Choosing N-representability conditions beyond P, Q and G: 7 electrons in 7 orbitals of CoC at 2.50 Å

CoC, with its nuclei 2.50 Å apart along z. We keep 7 electrons in 7 localized ROHF/def2-SVP orbitals of the quartet, and freeze the other 26. Filled in the mean field: 1 = σ(Co–C), 2 = dπ(Co). Half filled: 3 = dz²(Co), 4 = p(C), 5 = dx²−y²(Co). Empty: 6 = p′(C), 7 = σ*(Co–C).

H = Σ h_pq E_pq + ½ Σ (pq|rs)(E_pq E_rs − δ_qr E_ps), where E_pq = a_p†a_q + b_p†b_q, and a and b annihilate up and down electrons. Our bounds are for this finite model, defined by these rounded integrals, with h_pq = h_qp, (pq|rs) = (qp|rs) = (rs|pq) and all others zero. All energies are in millihartree.
h11 = −2294, h22 = −3748, h33 = −3708, h44 = −1966, h55 = −3689, h66 = −1986, h77 = −2039, h13 = −133, h17 = −5, h24 = 5, h26 = 93, h35 = 4, h37 = −237
(11|11) = 434, (11|22) = 293, (11|33) = 293, (11|44) = 414, (11|55) = 286, (11|66) = 428, (11|77) = 309, (22|22) = 902, (22|33) = 851, (22|44) = 209, (22|55) = 846, (22|66) = 210, (22|77) = 335, (33|33) = 895, (33|44) = 209, (33|55) = 833, (33|66) = 209, (33|77) = 335, (44|44) = 551, (44|55) = 205, (44|66) = 520, (44|77) = 289, (55|55) = 928, (55|66) = 204, (55|77) = 334, (66|66) = 609, (66|77) = 298, (77|77) = 285
(12|12) = 4, (13|13) = 5, (14|14) = 27, (15|15) = 2, (16|16) = 26, (17|17) = 89, (23|23) = 24, (25|25) = 35, (26|26) = 3, (27|27) = 6, (35|35) = 40, (37|37) = 16, (46|46) = 29, (47|47) = 11, (57|57) = 6, (67|67) = 11
(11|13) = 12, (11|17) = −103, (11|26) = 7, (11|37) = 9, (22|13) = 29, (22|17) = 61, (22|24) = −2, (22|26) = −41, (22|35) = −2, (22|37) = 76, (33|13) = 32, (33|17) = 61, (33|24) = −2, (33|26) = −38, (33|37) = 81, (44|13) = 7, (44|17) = −138, (44|24) = 1, (44|26) = 14, (44|37) = 3, (55|13) = 25, (55|17) = 64, (55|24) = −2, (55|26) = −38, (55|37) = 70, (66|13) = 7, (66|17) = −149, (66|24) = 1, (66|26) = 17, (66|37) = 3, (77|13) = 7, (77|17) = −31, (77|26) = −3, (77|37) = 13
(12|16) = 4, (12|23) = 2, (12|27) = 4, (12|67) = −1, (13|17) = −2, (13|26) = −1, (13|37) = 7, (14|25) = 1, (14|34) = −1, (14|47) = −14, (15|57) = 3, (16|36) = −1, (16|67) = −16, (17|26) = −10, (17|37) = 4, (23|25) = 1, (23|27) = 4, (23|36) = −1, (23|45) = −1, (24|35) = 1, (24|46) = 1, (25|34) = −1, (25|56) = −2, (26|37) = −5, (35|57) = 3

How cheaply can we bound the energy E of the lowest quartet to within 5? The variational 2-RDM (two-electron reduced density matrix) lower bound, or bootstrap, is a semidefinite program. Its unknowns are the one- and two-body moments (expectation values), and it minimizes ⟨H⟩ under conditions that the true state meets. The moments that it finds, the minimizer, need not be those of any state. They can be taken real, and averaged over spin rotations and the changes of orbitals' signs that leave H unchanged. For an open shell, averaging over rotations makes the program smaller but the bound weaker. We start with the sum rules ⟨N⟩ = 7, ⟨E_pq N⟩ = 7⟨E_pq⟩ and ⟨S²⟩ = 15/4, and with ⟨O†O⟩ ≥ 0 for every O that removes two electrons (the P condition), adds two (Q) or moves one (G). At each step we try further conditions, going on to larger ones, up to a limit, if none gains much. We shortlist them by their results, and from that list keep the cheapest that meets the target, or else the cheapest that gains at least half as much as the best.

For orbital 1, say, n1 = E11, m1 = 2 − n1, q1 = n1 − 1, S1 is its spin, and z1, s1 and d1 project on zero, single and double occupation. A configuration lists the number of electrons in each orbital. The upper bound comes from a truncated configuration-interaction (CI) trial state, here CI in the configurations 2211100, 0211102 and 1211101, at −12056.83. Its main configurations, with their weights rounded down, are 2211100 92.0%, 0211102 4.0%, 1211101 3.8%. We build several such states with the help of full CI, which is affordable here, and pick one with a small error. Full CI also guides the search, by showing how much is left to gain. Numbers are computed in floating point unless they are called proved. Proved bounds are rounded outwards. Unproved energies and gains can be off by 1 in their last digit, as we round them so that they add up. Working uses the printed numbers, an expectation value given without working uses the unrounded moments, and a 0 may be a small number rounded.

Step 1. P, Q and G give −12108.32, which leaves a gap of 51.49. We show a few of the moments, rounded, in units of 10⁻³. We mostly pick ones that differ a lot from the trial state's, or that a test below depends on.
moment | meaning | trial state | minimizer
m2 | holes in dπ(Co) | 0 | 466
n6 | electrons in p′(C) | 0 | 602
m2q3 | holes in dπ(Co) times excess electrons in dz²(Co) | 0 | 195
m2q5 | holes in dπ(Co) times excess electrons in dx²−y²(Co) | 0 | 79
q3n6 | excess electrons in dz²(Co) times electrons in p′(C) | 0 | 197
E62 | an electron from dπ(Co) to p′(C) | 0 | 161
E71 | an electron from σ(Co–C) to σ*(Co–C) | 90 | 308
Against the trial state, the minimizer changes the terms of H that move no electrons by +47.2. Among the others, it saves most on moving an electron from σ(Co–C) to σ*(Co–C) (−73.9).

Erdahl's T1 condition is ⟨O†O + OO†⟩ ≥ 0 for any sum O of products of three annihilators. The three-body terms cancel. T2 is like T1, but for products of a creator followed by two annihilators. The negative eigenvalues of the whole T1 matrix, over spin orbitals, add up to −1705 in those units, with most weight on products of the orbitals 167 (12%), 256 (9%), 157 (8%) and 147 (5%). Those of T2 add up to −6116, led by 2†17 (3%), 1†17 (3%), 7†17 (3%) and 3†17 (3%).

To find the numbered tests, we scan thousands of simple inequalities at the minimizer, and pick a few that it breaks, favouring short ones with a large estimated gain.

(1) X = m2 − q3 − q5, or 4 less the electrons in dπ(Co), dz²(Co) and dx²−y²(Co), takes integer values, so X² ≥ X.
⟨X⟩ = ⟨m2 − q3 − q5⟩ = 466 − 102 − 21 = 343
⟨X²⟩ = ⟨2 + m2 + 2 z2 − s3 − s5 − 2 m2q3 − 2 m2q5 + 2 q3q5⟩ = 2000 + 466 + 2(3) − 895 − 979 − 2(195) − 2(79) + 2(45) = 140
⟨½X(X − 1)⟩ = ½(140) − ½(343) = −101.5, which is impossible. The trial state gives 0.

(2) An odd number of electrons in dπ(Co) and p′(C) leaves a net spin. With Y = m2 − 2 q3 + n6 − 1 and T = S2 + S6, Y + 2Tz is odd, so its square is at least 1, and averaging over rotations gives 3Y² + 4T² ≥ 3.
⟨Y²⟩ = ⟨5 − m2 + 4 q3 − n6 + 2 z2 − 4 s3 + 2 d6 − 4 m2q3 + 2 m2n6 − 4 q3n6⟩ = 5000 − 466 + 4(102) − 602 + 2(3) − 4(895) + 2(3) − 4(195) + 2(519) − 4(197) = 242
⟨T²⟩ = ⟨¾ s2 + ¾ s6 + 2 S2·S6⟩ = ¾(459) + ¾(595) + 2(−260) = 270.5
⟨3Y² + 4T² − 3⟩ = 3(242) + 4(270.5) − 3000 = −1192, which is impossible. The trial state gives 0.

T2′ extends T2 by letting each of its two squares add its own single annihilators, on any of the same orbitals, to O. Braces limit O to some orbitals. Three sets in braces give the orbitals for each of O's three factors. Doublet or quartet limits O to that spin. We can ask that a few orbitals have a positive reduced density matrix, with only the electron numbers and spins that the other orbitals can complete. Its higher moments are new unknowns, shared with any other condition on those orbitals. A triangle inequality says that the probabilities of an occupation pattern on three spin orbitals and of its opposite have a nonnegative sum.
A condition's cost is its number of Lagrange multipliers: one for an equation or inequality, and r(r + 1)/2 for each spin block with r rows, which makes 3724 for P, Q and G. Its least eigenvalue is that of its matrix at the current minimizer, in the moments' units, with a row for each distinct product of operators. Its gain is the rise in the bound when we add it and solve again. A density matrix has a row for each allowed state. Higher moments are chosen to make the least eigenvalue as large as possible, even where kept conditions share them.
To search for good orbitals for a type of condition, we estimate the gains of many choices, solve with up to three of the most promising, and list the best. Other candidates may just take the orbitals of a numbered test. In all we solve with 17 conditions, and list 8.
condition | cost | least eigenvalue | gain
(2) alone | 1 | – | 0.28
(1) alone | 1 | – | 16.46
T2′ on {3,5} | 81 | −12 | 0.17
density matrix of {1,4,7} | 103 | −4.7 | 2.04
quartet T2 on {1,3,4,7} | 300 | −32 | 0.88
quartet T2 on {1,2,7}†{1,3,6,7}{2,3,6,7} | 465 | −46 | 1.03
T1 on {1,4,7}{1,5,7}{3,4,7} | 520 | −57 | 2.81
all triangle inequalities | 728 | −23 | 0.84
We keep (1) alone, and the gap falls to 35.03.

Step 2.
moment | meaning | trial state | minimizer
n6 | electrons in p′(C) | 0 | 531
q4n6 | excess electrons in p(C) times electrons in p′(C) | 0 | −335
S1·S4 | spin correlation of σ(Co–C) and p(C) | 5 | 66
S2·S6 | spin correlation of dπ(Co) and p′(C) | 0 | −304
E71 | an electron from σ(Co–C) to σ*(Co–C) | 90 | 205

The negative eigenvalues of T1 add up to −2093, led by 127 (12%), 256 (6%), 157 (6%) and 134 (5%). Those of T2 add up to −6910, led by 6†17 (4%), 7†17 (3%), 7†67 (3%) and 7†27 (3%).

(3) X = q4 + n6, the electrons in p(C) and p′(C) less 1, takes integer values, so X² ≥ X.
⟨X⟩ = ⟨q4 + n6⟩ = −277 + 531 = 254
⟨X²⟩ = ⟨1 + n6 − s4 + 2 d6 + 2 q4n6⟩ = 1000 + 531 − 712 + 2(4) + 2(−335) = 157
⟨½X(X − 1)⟩ = ½(157) − ½(254) = −48.5, which is impossible. The trial state gives 0.

(4) The spin of p(C) can couple to σ(Co–C) only while that holds one electron, and S1·S4 is −¾ in a singlet and ¼ in a triplet. So S1·S4 ≤ ¼ s1.
⟨¼ s1 − S1·S4⟩ = ¼(203) − 66 = −15.25, which is impossible. The trial state gives 4.5. Mixing in 15.25/19.75 ≈ 77% of the trial state would repair it, so alone it can close at most that much of the gap.

We solve with 16 conditions, and list 10.
condition | cost | least eigenvalue | gain
(4) alone | 1 | – | 0.24
(3) alone | 1 | – | 0.83
density matrix of {1,4} | 15 | −7.8 | 0.54
(3) for every choice of orbitals | 21 | – | 0.83
T2′ on {4,7} | 81 | −4.6 | 0.02
density matrix of {1,3,7} | 103 | −4.7 | 5.35
quartet T2 on {1,3,5,7} | 300 | −56 | 3.02
quartet T2 on {1,2,6,7}†{1,6,7}{3,6,7} | 300 | −48 | 2.59
density matrices of {1,3,7}, {1,4,7} and {2,5,6} | 309 | −7.0 | 8.52
T1 on {1,4,7}{1,5,7}{3,4,7} | 520 | −62 | 4.43
The last addition has raised the gain of T1 on {1,4,7}{1,5,7}{3,4,7} from 2.81 to 4.43. We keep the density matrix of {1,3,7}, and the gap falls to 29.68.

Step 3.
moment | meaning | trial state | minimizer
n6 | electrons in p′(C) | 0 | 510
S2·S5 | spin correlation of dπ(Co) and dx²−y²(Co) | 0 | 106
S2·S6 | spin correlation of dπ(Co) and p′(C) | 0 | −308
S5·S7 | spin correlation of dx²−y²(Co) and σ*(Co–C) | 10 | 60
E71 | an electron from σ(Co–C) to σ*(Co–C) | 90 | 200

The negative eigenvalues of T1 add up to −1591, led by 256 (9%), 127 (8%), 134 (7%) and 267 (6%). Those of T2 add up to −4845, led by 6†17 (3%), 5†26 (3%), 1†26 (2%) and 7†34 (2%).

(5) W = 3 S2·S6 − 5 S2·S5 vanishes unless dπ(Co) has an unpaired electron. If only orbital 6 has one too, W ≥ −9/4, and if only 5 has, W ≥ −5/4. If both have, W is −½ in the quartet and −3 or 4 in the doublets. So W ≥ −3 s2.
⟨3 s2 + 3 S2·S6 − 5 S2·S5⟩ = 3(446) + 3(−308) − 5(106) = −116, which is impossible. The trial state gives 0.

(6) The spin of dx²−y²(Co) can couple to σ*(Co–C) only while that holds one electron. So S5·S7 ≤ ¼ s7.
⟨¼ s7 − S5·S7⟩ = ¼(174) − 60 = −16.5, which is impossible. The trial state gives 0.

We solve with 38 conditions, and list 12. From a long list like this one we also drop some at random, but never the best of all.
condition | cost | least eigenvalue | gain
(6) alone | 1 | – | 0.09
(6) for every choice of orbitals | 42 | – | 0.19
(5) for every choice of orbitals | 210 | – | 0.21
density matrices of {1,3,7}, {1,4,7} and {2,5,6} | 309 | −7.8 | 3.17
T1 on {1,2,5,6,7} | 875 | −76 | 2.14
quartet T2 on {1,2,3,6,7} | 1275 | −30 | 0.79
density matrices of {1,3,5,7} and {3,5,6,7} | 1626 | −1.9 | 2.44
T2 on {2,4,5,6}†{1,5}{1,2,3,5,7} | 2486 | −41 | 1.68
T1 on {1,2,3,5,6,7} | 2695 | −77 | 4.18
quartet T2 on {1,3,4,5,6,7} | 4095 | −25 | 1.46
T2 on {1,2,3,6,7}†{1,5,7}{1,3,6,7} | 6085 | −53 | 2.59
all of T1 | 6958 | −79 | 5.81
We keep the density matrices of {1,3,7}, {1,4,7} and {2,5,6}, and the gap falls to 26.51.

Step 4.
moment | meaning | trial state | minimizer
m2 | holes in dπ(Co) | 0 | 436
n6 | electrons in p′(C) | 0 | 490
q4n6 | excess electrons in p(C) times electrons in p′(C) | 0 | −305
q4q5 | excess electrons in p(C) times excess electrons in dx²−y²(Co) | 0 | −3
E71 | an electron from σ(Co–C) to σ*(Co–C) | 90 | 204
Against the trial state, the minimizer changes the terms of H that move no electrons by +74.0. Among the others, it saves most on moving an electron from σ(Co–C) to σ*(Co–C) (−59.9), then an electron from dπ(Co) to p′(C) (−20.7).

The negative eigenvalues of T1 add up to −1357, led by 127 (10%), 157 (6%), 134 (6%) and 347 (5%). Those of T2 add up to −4230, led by 6†17 (4%), 7†17 (3%), 3†26 (2%) and 5†17 (2%).

(7) X = q4 + q5 + n6, the electrons in p(C), dx²−y²(Co) and p′(C) less 2, takes integer values, so X² ≥ X.
⟨X⟩ = ⟨q4 + q5 + n6⟩ = −222 + 3 + 490 = 271
⟨X²⟩ = ⟨2 + n6 − s4 − s5 + 2 d6 + 2 q4q5 + 2 q4n6 + 2 q5n6⟩ = 2000 + 490 − 776 − 996 + 2(6) + 2(−3) + 2(−305) + 2(3) = 120
⟨½X(X − 1)⟩ = ½(120) − ½(271) = −75.5, which is impossible. The trial state gives 0.

We solve with 14 conditions, and list 11.
condition | cost | least eigenvalue | gain
(7) alone | 1 | – | 0.86
(7) for every choice of orbitals | 35 | – | 0.98
density matrix of {1,3,5,7} | 813 | −2.0 | 2.89
quartet T2 on {1,3,4,6,7} | 1275 | −21 | 1.04
density matrices of {1,3,5,7} and {3,4,5,7} | 1626 | −2.0 | 2.90
quartet T2 on {1,2,3,4,6,7} | 4095 | −24 | 1.31
all of T1 | 6958 | −62 | 4.19
T2 on {1,2,3,4,5,6,7}†{1,3,5,7}{1,3,5,7} | 7231 | −88 | 3.48
quartet T2 on {1,3,4,5,6,7}†{1,3,4,5,6,7}{2,3,4,5,6,7} | 8001 | −28 | 1.51
T2′ on {1,3,5,6,7} | 10455 | −110 | 2.61
T2′ on {1,3,5,6,7}†{1,3,4,7}{1,2,3,4,5,6,7} | 27100 | −99 | 5.04
We keep the density matrix of {1,3,5,7}, and the gap falls to 23.62.

Step 5.
moment | meaning | trial state | minimizer
m2 | holes in dπ(Co) | 0 | 407
n6 | electrons in p′(C) | 0 | 493
q4n6 | excess electrons in p(C) times electrons in p′(C) | 0 | −305
q5n6 | excess electrons in dx²−y²(Co) times electrons in p′(C) | 0 | 3
E71 | an electron from σ(Co–C) to σ*(Co–C) | 90 | 199

The negative eigenvalues of T1 add up to −1006, led by 127 (10%), 236 (6%), 134 (5%) and 246 (5%). Those of T2 add up to −3118, led by 6†17 (5%), 7†17 (3%), 6†37 (2%) and 3†26 (2%).

(8) X = q4 + n6 − q5 takes integer values, so X² ≥ X.
⟨X⟩ = ⟨q4 + n6 − q5⟩ = −225 + 493 − 2 = 266
⟨X²⟩ = ⟨2 + n6 − s4 − s5 + 2 d6 − 2 q4q5 + 2 q4n6 − 2 q5n6⟩ = 2000 + 493 − 773 − 998 + 2(7) − 2(−1) + 2(−305) − 2(3) = 122
⟨½X(X − 1)⟩ = ½(122) − ½(266) = −72, which is impossible. The trial state gives 0.

We solve with 7 conditions, and list 6.
condition | cost | least eigenvalue | gain
density matrix of {4,5,6} | 103 | −2.6 | 1.65
quartet T1 | 630 | −3.4 | 0.01
all triangle inequalities | 728 | 0.35 | 0.00
density matrix of {2,3,4,6} | 813 | −0.94 | 5.13
T2′ on {1,2,3,6,7} | 10455 | −88 | 4.30
T2′ on {1,3,5,6,7}†{1,3,4,7}{1,2,3,4,5,6,7} | 27100 | −64 | 2.88
We keep the density matrix of {2,3,4,6}, and the gap falls to 18.49.

Step 6.
moment | meaning | trial state | minimizer
m2 | holes in dπ(Co) | 0 | 238
n6 | electrons in p′(C) | 0 | 307
s4 | p(C) singly occupied | 1000 | 807
E71 | an electron from σ(Co–C) to σ*(Co–C) | 90 | 135
E73 | an electron from dz²(Co) to σ*(Co–C) | 0 | −74

The negative eigenvalues of T2 add up to −2318, led by 1†17 (3%), 1†27 (3%), 7†34 (2%) and 7†45 (2%).

condition | cost | least eigenvalue | gain
density matrices of {1,2,6}, {1,2,7}, {1,3,6} and {1,6,7} | 412 | −1.3 | 0.82
all triangle inequalities | 728 | 1.6 | 0.00
T2′ on {1,2,3,6,7} | 10455 | −45 | 2.45
quartet T2 | 10878 | −11 | 0.28
We keep T2′ on {1,2,3,6,7}, and the gap falls to 16.04.

In one more step we solve with 4 conditions, but the one that we would keep narrows the gap by only 6%. We stop without it.

These six additions cost 12494, and fall short of the target. Leaving out each addition in turn would lose 9.70, 0.00, 2.66, 2.58, 3.28 and 2.45. For comparison, P, Q and G would leave 44.89 with all of T1 at a cost of 6958, or 40.71 with all of T2′ at a cost of 74781.

For the member of the multiplet with Sz = S, which S₊ annihilates, instead of the average over rotations, P, Q and G alone would cost 10675 and leave an energy gap of 36.35.

For the conditions that we kept, the Lagrange multipliers write H as a constant plus terms with nonnegative expectation values (a sum-of-squares certificate, too long to print). Rounding them and the trial state, checking in exact arithmetic and rounding the result outwards proves −12072.88 ≤ E ≤ −12056.82.
Evaluating the certificate in the trial state shows where the remaining gap is, rounded so as to add up: 1.73 in P, 0.68 in Q, 8.69 in G, 0.04 in the density matrix of {1,3,7}, 0.62 in the density matrices of {1,3,7}, {1,4,7} and {2,5,6}, 0.57 in the density matrix of {1,3,5,7}, 0.37 in the density matrix of {2,3,4,6} and 3.34 in T2′ on {1,2,3,6,7}. The other condition has under 0.01. Full CI gives −12060.15, so 3.32 of the gap is the trial state's own error.